Saturation field of competing exchange on the bilayer Lieb lattice, J = (1, −1, 0.4)

Spins 1/2 sit on the infinite bilayer Lieb lattice. Its 2D cell has six sites (A1, A2, B1 to B4), and B1(0,1) is B1 shifted by (0,1) cells. Each cell's eleven bonds form three symmetry classes:
class 1, J₁ = 1: A1–B1, A1–B1(0,1), A1–B3, A1–B3(−1,0), A2–B2, A2–B2(0,1), A2–B4, A2–B4(−1,0) (in a layer, making separate nets)
class 2, J₂ = −1: A1–A2 (rungs, making dimers)
class 3, J₃ = 0.4: B1–B2, B3–B4 (rungs, making dimers)
H = Σ J Sᵢ·Sⱼ − h Σ Sᶻᵢ counts each bond once, with ħ = 1. Bound h*, the least h at which the fully polarized state is a ground state.

Bounds are rounded outwards (lower ones down, upper ones up), and a tiny safety margin can shift even round values. Gaps come from the printed bounds.

Let p₁, p₂, p₃ average the singlet projector Π = 1/4 − S·S by class, and n average ν = 1/2 − Sᶻ. A cell's energy exceeds the polarized state's by −8p₁ + p₂ − 0.8 p₃ + 6hn. Since 0 ≤ Πᵢⱼ ≤ νᵢ + νⱼ, and the antiferromagnetic couplings sum to 4 at A1 and 2.4 at B1, h* ≤ 4.

Give a magnon, or one flipped spin, the amplitudes u = 2, 2, −1, −1, −1, −1 on A1, A2, B1, B2, B3, B4 in every cell. A bond's Π is then (Δu)²/2, and by class Σ(Δu)² is 8 × 3² = 72, 0 and 0. So h* ≥ 72/(2 × 12) = 3.

A search for compact bound states of two, three or four magnons found none that beats one magnon.

Spread the coefficients of −8p₁ + p₂ − 0.8 p₃ + 6hn over a cluster to make an operator W, perhaps with added terms whose weights cancel over equivalent places. If W ≥ 0, then summing its symmetry copies shows that no state lies below the polarized one, so h* ≤ h. Here is one of 8 clusters tried with tuned weights, the best trade-off of bound and simplicity in its size range:
I, a square: A1, A2, B2, B1
The table has the best h at which a search by Newton's method certified each, to 0.001, with the number of free weights in brackets.
cluster | sites | equal weights | tuned weights | added pair terms | added three-site terms | gap relative to 3.000 | seconds
I | 4 | 3.001 | none free | none free | none free | 0.033% | <0.1

At h = 3.01, number the sites of I from 1 to 4 and share out these weights evenly:
Π, class 1, total −8: −8 over 1–4, 2–3
Π, class 2, total 1: 1 over 1–2
Π, class 3, total −0.8: −0.8 over 3–4
ν, A sites, total 6.02: 6.02 over 1, 2
ν, B sites, total 12.04: 12.04 over 3, 4
With 1 to 4 flipped spins, W's lowest levels are 0.012, 0.055, 8.5, 18. Interval Cholesky factorization proves W ≥ 0.011 outside the polarized state, where it vanishes, so h* ≤ 3.01. The table's 3.001 comes from a separate certificate at that h, with equal weights.

The best upper bound is the table's entry for I with equal weights, whose certificate isn't printed. So 3.000 ≤ h* ≤ 3.001. The two sides are only 0.001 apart.